The Hartree–Fock weight in NF⁻, from energy moments

NF⁻ has a bond of 1.51 Å, with z pointing from N to F. Ĥ is the Coulomb Hamiltonian of 9 electrons (8 more are frozen) in 8 orbitals: 1π⁴ 5σ² 2π³ of Hartree–Fock (ROHF) in aug-cc-pVDZ, and the 3 virtual combinations with the largest summed exchange integrals with them. Its rounded integrals define a finite-basis problem, not the continuum one. Energies are in mEh, with totals counted from E(ROHF) = −153.752 Eh. The spin-averaged Fock levels are 1π −364/−353, 5σ −302 (60% on F), 2π −83/141, 6σ 1140 (72% on N) and 1δ 4221. Percentages are uncertified weights of orbitals on atoms and, below, of vectors in excitations i → a of the ROHF determinant (only the largest are listed).

ψ is the lowest of 588 ²B₂ states (in C₂v), with energy E₀. Bound w = |⟨Φ|ψ⟩|², for the ROHF determinant Φ, from its Lanczos coefficients a_k (diagonal) and b_k, which encode its energy moments, and a sharp floor under the second level. Bounds are rounded outwards. Widths are taken from the printed bounds; other table entries, intermediate steps and diagnostics use unrounded values.

As exceptions, (V/D)², the share of the variance and the share of the slack come from the printed numbers.

The second ²B₂ level (91% 1π → 2π), rounded down, is β = 350. A verified Cholesky factorization of Ĥ − β plus a rank-one term proves that only ψ lies below it (this step needs the whole matrix, and is not timed below). So w is Φ's whole weight below 350. These are the heaviest excitations in ψ, each with the norm V and mean energy D of its part of ĤΦ, and the first-order weight (V/D)² (all uncertified):
excitation | coupling V | energy D | (V/D)² | weight in ψ
5σ² → 6σ² | 184 | 2063 | 0.0080 | 0.0073
1π 5σ → 2π 6σ | 73 | 1697 | 0.0019 | 0.0023
1π² → 1δ² | 343 | 8258 | 0.0017 | 0.0017
1π → 2π | 0 | – | 0 | 0.0011
1π² → 6σ 1δ | 83 | 4791 | 0.00030 | 0.00028

Their V² make up 90% of the variance, b₁² = 426.00². With a₁ = 0, Cantelli's inequality gives w ≥ 350²/(350² + 426.00²) ≈ 0.402. Next, a₂ = 6671.45, so the Ritz values are 3335.725 ∓ √(3335.725² + 426.00²) = −27.09 and 6698.54. As E₀ is below the first, averaging (Ĥ − 6698.54)² in Φ gives w ≤ (426.00² + 6698.54²)/6725.63² ≈ 0.996 (Gauss). For the other side, the pivots of the Lanczos matrix minus β start from d₁ = −350, with d₂ = 6671.45 − 350 + 426.00²/350 = 6840.0. Closing the chain with a* = β + b₂²/d₂ = 350 + 2627.21²/6840.0 = 1359.1 makes β an eigenvalue, with the levels −90.7, 350 and 7771.2 (Gauss–Radau) and the lowest eigenvector (1, −0.2129, 0.3857). No spectrum with these moments has less weight below β (Chebyshev–Markov–Stieltjes), so w ≥ 1/(1 + 0.2129² + 0.3857²) ≈ 0.837.

Repeating this for 10 steps (3 ms to find a_k and b_k), the lowest levels also enclose E₀ (Lehmann, Ritz). The last column uses the uncertified w = 0.98658:
k | a_k | b_k | d_k | a* | E₀ ≥ | E₀ ≤ | w ≥ | w ≤ | width/(1 − w)
1 | 0 | 426 | −350 | −169 | −518.6 | 0 | 0.402 | 1 | 45
2 | 6671 | 2627 | 6840 | 1359 | −90.7 | −27.0 | 0.837 | 0.996 | 12
3 | 3994 | 1894 | 2635 | 1711 | −54.9 | −36.3 | 0.928 | 0.990 | 4.6
4 | 12841 | 4459 | 11130 | 2136 | −40.7 | −37.2 | 0.976 | 0.989 | 0.97
5 | 7367 | 3147 | 5231 | 2244 | −38.44 | −37.54 | 0.9845 | 0.9883 | 0.28
6 | 7220 | 4581 | 4976 | 4568 | −38.06 | −37.63 | 0.9861 | 0.9881 | 0.15
7 | 7829 | 5811 | 3261 | 10703 | −38.00 | −37.71 | 0.9863 | 0.9879 | 0.12
8 | 12709 | 2539 | 2005 | 3564 | −37.98 | −37.87 | 0.98650 | 0.98719 | 0.051
9 | 6721 | 4278 | 3157 | 6146 | −37.966 | −37.912 | 0.98655 | 0.98694 | 0.029
10 | 9414 | 5268 | 3268 | 8843 | −37.964 | −37.937 | 0.98656 | 0.98678 | 0.016

At k = 3, 94% of the slack is in the lower bound, whose spectrum puts 0.066 at 350. The true second level has 0.0019, and the heaviest excited levels have 0.0019 at 350 (91% 1π → 2π), 0.0029 at 2035 (50% 5σ² → 6σ²) and 0.0053 at 2123 (49% 1π² → 6σ²), uncertified. Lowering β to 156 or 40 would leave w ≥ 0.795 or 0.392. Knowing E₀ = −37.96 would give Eckart's w ≥ 350/387.96 ≈ 0.902, and Gordon's w ≤ 1/(1 + (37.96/426.00)²) ≈ 0.993, and then [0.964, 0.988] at k = 2, [0.9839, 0.9877] at k = 3 and [0.9859, 0.9874] at k = 4.

Varying N–F, with new orbitals each time:
N–F | b₁ | a₂ | b₂ | β | w ≥ (Cantelli) | w at k = 2 | w later | heaviest excitation
1.30 Å | 421 | 6955 | 2451 | 428 | 0.508 | [0.900, 0.997] | [0.9875, 0.9904] at k = 5 | 0.47% 5σ² → 6σ²
1.51 Å | 426 | 6671 | 2627 | 350 | 0.402 | [0.837, 0.996] | [0.9845, 0.9883] at k = 5 | 0.73% 5σ² → 6σ²
1.80 Å | 422 | 6706 | 2416 | 324 | 0.370 | [0.842, 0.997] | [0.9898, 0.9917] at k = 5 | 0.54% 5σ² → 6σ²
2.00 Å | 419 | 6996 | 1927 | 335 | 0.390 | [0.902, 0.997] | [0.9930, 0.9950] at k = 4 | 0.26% 5σ² → 6σ²